Random isotopes in a harmonic trellis lattice: the zero-point energy

Atoms of mass 1 on the infinite trellis lattice (the 3.3.3.4.4 tiling, of ladders joined by zigzag bonds) have one displacement x each. A site has 2 leg bonds, 1 rung bond and 2 zigzag bonds. A bond costs ½K(x_i − x_j)², with K = 4 (leg), 1 (rung) and 4 (zigzag). Independently, with probability 1/4, each atom has its mass multiplied by 1/9.
Bound the quantum ground-state energy per atom, e, with ħ = 1.

Bounds and ranges, including those in percent, are rounded outwards (lower ends down, upper ends up). Gaps and other percentages come from the printed bounds.

Let ξ = 1 or 9 be the factor on an atom's inverse mass, so that ξ_k = ⟨ξᵏ⟩ = 3, 21, 183, 1641. With D the force-constant matrix in mass-weighted coordinates, e = ½ tr √D per atom. This is 1.9655 to 1.9656 if every ξ = 1, and 5.8965 to 5.8967 if every ξ = 9. It is jointly concave in the ξ's and, as a trace norm, jointly convex in their square roots. By Jensen's inequality, the uniform crystal with ξ = 3 gives e ≤ 3.405, and that with ξ = 9/4 = ⟨√ξ⟩² gives e ≥ 2.948. The latter is also the energy of two pure domains, up to rounding.

At most μ₀ = 1 mode per atom can have ω > 0. The moments μ_k = tr Dᵏ per atom are sums over closed walks on the atoms. Staying has the weight 17/m, and stepping along a bond −K/m. Using one atom j times brings a factor ξ_j:
μ₁ = 17ξ₁ = 51
μ₂ = 289ξ₂ + 65ξ₁² = 6654
μ₃ = 4913ξ₃ + 3315ξ₁ξ₂ − 384ξ₁³ = 1097556
μ₄ = 83521ξ₄ + 75140ξ₁ξ₃ + 38595ξ₂² − 19712ξ₁²ξ₂ + 2112ξ₁⁴ = 191775720

Now 2e sums ω over the modes, and μ_k sums ω²ᵏ. By Hölder's inequality, e ≤ ½√(μ₀μ₁) ≤ 3.5708 and e ≥ ½√(μ₁³/μ₂) ≥ 2.2324. Polynomials that are nonnegative for ω ≥ 0 and have no odd power beyond ω, summed over the modes, do better:
(ω − 4)²(ω − 13)²(ω² + 34ω + 341) = ω⁶ − 422ω⁴ + 76605ω² − 510952ω + 922064 ≥ 0, so 1021904e ≤ 922064μ₀ + 76605μ₁ − 422μ₂ + μ₃, or e ≤ 3.0517.
ω(ω − 6)²(ω − 13)²(439ω³ + 16682ω² + 220879ω + 1070004) = 439ω⁸ − 186074ω⁶ + 26759719ω⁴ − 1827664020ω² + 6509904336ω ≥ 0, so 13019808672e ≥ 1827664020μ₁ − 26759719μ₂ + 186074μ₃ − 439μ₄, or e ≥ 2.7027.

Such polynomials with n double roots need the moments up to μ_2n, and the best roots are Gauss nodes. The moments are exact, from an expansion in the fluctuations of ξ with the listed number of terms.
n | μ_2n/μ_(2n−1) | terms | e ≥ | e ≤ | gap/upper bound | seconds from n − 1 to n
2 | 175 | 431 | 2.7117 | 3.0512 | 11% | 0.004
3 | 184 | 2791 | 2.8875 | 3.0151 | 4.2% | 0.01
4 | 190 | 16295 | 2.9123 | 2.9961 | 2.8% | 0.04
5 | 194 | 90769 | 2.9267 | 2.9814 | 1.8% | 0.3
6 | 198 | 494073 | 2.9446 | 2.9773 | 1.1% | 2
7 | 201 | 2642293 | 2.9524 | 2.9754 | 0.77% | 10
In all, 2.9524 ≤ e ≤ 2.9754.

The random mixture lies 0.1% to 1.0% above two pure domains, so zero-point motion strictly favours demixing. At other probabilities, with n = 6 or the domains for the lower bound:
probability | μ₁ | μ₂ | e ≥ | e ≤ | excess over domains
0.1 | 30.6 | 2811.6 | 2.3586 (domains) | 2.3764 | at most 0.76%
0.5 | 85 | 13474 | 3.934 | 3.970 | 0.07% to 1.00%
0.75 | 119 | 20814 | 4.9196 | 4.9450 | 0.1% to 0.7%
0.9 | 139.4 | 25467.6 | 5.5034 (domains) | 5.5203 | at most 0.31%